Stretching zero-point energy of HCAs

Consider the 2 bonds of HCAs, leaving out all other motion: 1 is C–As (1.648 Å, a = 1.67 Å⁻¹); 2 is C–H (1.073 Å, a = 1.91 Å⁻¹). With Δrᵢ a bond's extension and aᵢ its Morse parameter, let xᵢ = aᵢΔrᵢ ∈ ℝ, pᵢ = −i∂/∂xᵢ and yᵢ = 1 − exp(−xᵢ). Wilson's kinetic matrix and B3LYP/def2-TZVPP force constants, rounded and without couplings under 0.4%, give symmetric matrices g and f. In cm⁻¹, H = p·gp + y·fy, with

p·gp = 4.55p₁² + 66.1p₂² − 9p₁p₂,
y·fy = 74200y₁² + 41400y₂² − 2100y₁y₂.

Bound its lowest eigenvalue E. All claims are about this model, not about experiment.

Bounds, including any figure marked "at least" or "at most", are rounded outwards (lower ones down, upper ones up); within lower bounds, ε and d·η/2 are rounded up, and the bonds' energies down, while the full N is shrunk slightly. The percentages below come from the printed numbers.

Uncoupled, each bond would be a Morse oscillator with energy √(gᵢᵢfᵢᵢ) − gᵢᵢ/4, in all 579.905 + 1637.724 = 2217.629. Since |2gᵢⱼpᵢpⱼ| ≤ ε(gᵢᵢpᵢ² + gⱼⱼpⱼ²) for ε = |gᵢⱼ|/√(gᵢᵢgⱼⱼ), and likewise for f, paying for the cross terms leaves the shares (0.74, 0.74) of the gᵢᵢ and (0.981, 0.981) of the fᵢᵢ. So E ≥ 494.21 + 1397.22 = 1891.43, and with one quantum in bond 1 the next level is at least 2874.82.

Completing a square with any vector field F(x) gives p·gp ≥ div F − F·g⁻¹F. Take F = N(y − η) for a matrix N with diagonal d, so that div F = Σdᵢ(1 − yᵢ), and put η = f⁻¹d/2. What remains is a quadratic form, and

E ≥ tr N − d·η/2 whenever f − Nᵀg⁻¹N ⪰ 0.

For N = diag(440.4, 1502.6) that matrix has the pivots 28500, 0.684, and E ≥ 1943 − 14.41. The choice N = √(gf) makes the matrix vanish. Its trace is half the sum of the harmonic frequencies 1114.7, 3330.4, which before their rounding is at least 2222.565. It has d = (571.61, 1650.96) and η = (0.00414, 0.0200), whose unrounded values give d·η/2 ≤ 17.728. A rounded version that passes the test exactly is N = [571.6, −85.97; −181.46, 1650.95], which gives 2204.822.

From above, take the product of exp(−bᵢ(1 − mᵢ)xᵢ + bᵢyᵢ), with b = (127.7, 25.03) and means ⟨y⟩ = m = (0.0042, 0.0201). Its energy is 1099.91 (kinetic) + 1099.69 (variances) + 17.86 (m·fm). Ritz's method multiplies it by polynomials in y. Each distance below is to the best opposite bound, 2204.8752 or 2204.8766, relative to the anharmonic correction 17.728.

method | bound | distance | time
N diagonal | ≥ 1928.59 | 1560% | 20 ms
N full (4 entries) | ≥ 2204.837 | 0.22% | 3 ms
degree 0 (1 function) | ≤ 2217.5 | 71% | 20 ms
degree 2 (6 functions) | ≤ 2205.12 | 1.4% | 20 ms
degree 4 (15 functions) | ≤ 2204.8814 | 0.035% | 10 ms
degree 6 (28 functions) | ≤ 2204.8766 | 0.0079% | 20 ms

Temple's inequality, with the variance 0.9104 at degree 6 and the next level's bound 2874.82, gives E ≥ 2204.8752. That beats the full N. So 2204.8752 ≤ E ≤ 2204.8766 for HCAs, and the uncoupled value is too high by at least 12.

Relative to the diagonal, bonds 1 and 2 are coupled by −0.259 in g and −0.019 in f, and their y's have correlation −0.108 in the Ritz state. Ignoring it costs at most 280 from below (N diagonal) and at most 13 from above (a product).

For other masses, recalculate the full N, and the Ritz value at degree 6 with b and m adapted to the new g. A deuteron on bond 2 makes g₂₂ = 35.61 and 1762.280 ≤ E ≤ 1762.346.

Gaps and ratios use the printed bounds unless stated. Intermediate decimals and uncertified values are each rounded from full precision. The final lower bound is from Temple's inequality. The rounded N that is printed proves less.